Low levels of the attractive Hellmann potential, bounded by tangent power laws

In the continuum in three dimensions, H = −½∇² + V(r) in atomic units, with V(r) = −(1 + 0.5e^(−0.2r))/r. A level (n,ℓ) has n radial nodes and angular momentum ℓ. Bound (0,0), (0,1), (1,0), (0,2), (0,3), (0,4), (2,1), (1,3) and (3,0), with errors relative to each level's binding energy.

Bounds are rounded outwards (lower ones down, upper ones up). Errors and gaps come from the printed numbers.

Here V′ = 1/r² + 0.1(5 + r)e^(−0.2r)/r² is positive, and V″ = −2/r³ − 0.02(50 + 10r + r²)e^(−0.2r)/r³. If V is a convex function of h(r), each tangent c + a h lies below V and bounds every level from below, by min–max. Concavity gives upper bounds. Any contact radius t is valid. The tables round the best t, and give the tangent's a and c, the level in the potential a h, and the bound that results. Errors are measured from the middle of the node count's intervals, in the last table.

For h = −1/r, rV″ + 2V′ = −0.02e^(−0.2r) is negative, so V is concave in h. Then a = 1 + 0.1(5 + t)e^(−0.2t) and c = 0.1e^(−0.2t). The Coulomb levels give E ≤ c − 0.5a²/N², with N = n + ℓ + 1. This is best where t³V′ = t + 0.1t(5 + t)e^(−0.2t) equals N².
level | N | t | a | c | level of a h | upper | error
(0,0) | 1 | 0.67 | 1.495893 | 0.08746 | −1.11885 | −1.0313 | 0.28%
(0,1) | 2 | 2.8 | 1.44554 | 0.05712 | −0.26120 | −0.2040 | 1.8%
(1,0) | 2 | 2.8 | 1.44554 | 0.05712 | −0.26120 | −0.2040 | 3.7%
(0,2) | 3 | 6.9 | 1.2994 | 0.02516 | −0.09380 | −0.0686 | 4.0%
(0,3) | 4 | 14.4 | 1.109 | 0.00561 | −0.03843 | −0.0328 | 3.3%
(0,4) | 5 | 24 | 1.02387 | 0.000823 | −0.020966 | −0.02014 | 1.2%
(2,1) | 4 | 14.4 | 1.109 | 0.00561 | −0.03843 | −0.0328 | 14%
(1,3) | 5 | 24 | 1.024 | 0.00082 | −0.02097 | −0.0201 | 5.4%
(3,0) | 4 | 14.4 | 1.109 | 0.00561 | −0.03843 | −0.0328 | 17%

For h = −1/r^(3/2), rV″ + 5V′/2 = 0.5/r² − 0.01(5 + 2r)(r − 5)e^(−0.2r)/r² is positive, so V is convex in h. Then a = 2√t/3 + √t (5 + t)e^(−0.2t)/15 and c = (2t − 5)e^(−0.2t)/(30t) − 1/(3t). By scaling, E ≥ c + 0.5ε(2a)⁴, where ε is a node-count bound for −∇² − 1/r^(3/2).
level | ε | t | a | c | level of a h | lower | error
(0,0) | −0.29863 | 0.47 | 0.6846 | −0.971 | −0.525 | −1.50 | 45%
(0,1) | −0.0026538 | 2.3 | 1.477 | −0.1486 | −0.1010 | −0.250 | 20%
(1,0) | −0.011156 | 1.43 | 1.1823 | −0.2706 | −0.1744 | −0.445 | 110%
(0,2) | −0.00019705 | 6.1 | 2.18613 | −0.04303 | −0.03601 | −0.0791 | 11%
(0,3) | −0.000032362 | 13.1 | 2.731 | −0.02152 | −0.01440 | −0.0360 | 6.2%
(0,4) | −0.0000080925 | 23 | 3.287 | −0.01390 | −0.00756 | −0.0215 | 5.5%
(2,1) | −0.00011355 | 7.7 | 2.3536 | −0.03364 | −0.02787 | −0.0616 | 61%
(1,3) | −0.000012278 | 19.5 | 3.090 | −0.01592 | −0.00895 | −0.0249 | 17%
(3,0) | −0.00030303 | 5.2 | 2.068314 | −0.05187 | −0.04437 | −0.0963 | 145%

From below, V ≥ −1.5/r gives E ≥ −1.125/N²: −1.125 for (0,0), −0.282 for (0,1), −0.282 for (1,0), −0.1250 for (0,2), −0.0704 for (0,3), −0.0450 for (0,4), −0.0704 for (2,1), −0.0450 for (1,3) and −0.0704 for (3,0).

A validated node count gives the true levels. They are shown with the gap between the best bounds above, the uncertified mean radius, and the local power 1 + rV″/V′ there:
level | E between | envelope gap | ⟨r⟩ | power
(0,0) | −1.03421 and −1.03419 | 9.1% | 1.00 | −1.01
(0,1) | −0.20785 and −0.20784 | 22% | 3.49 | −1.09
(1,0) | −0.21187 and −0.21186 | 37% | 4.16 | −1.11
(0,2) | −0.07144 and −0.07143 | 15% | 8.15 | −1.21
(0,3) | −0.03391 and −0.03390 | 9.4% | 16.0 | −1.19
(0,4) | −0.020388 and −0.020387 | 6.7% | 26.5 | −1.07
(2,1) | −0.03831 and −0.03830 | 75% | 18.9 | −1.15
(1,3) | −0.021238 and −0.021237 | 23% | 29.3 | −1.05
(3,0) | −0.03935 and −0.03934 | 96% | 19.3 | −1.15

Of the eight steps between these levels in order of energy, the envelopes prove (0,0) < (1,0), (0,1) < (0,2) and (0,3) < (1,3). Concavity in −1/r itself (Baumgartner–Grosse–Martin) puts (1,0) below (0,1), (1,3) below (0,4) and (3,0) below (2,1), in fact by 0.0040, 0.00085 and 0.0010.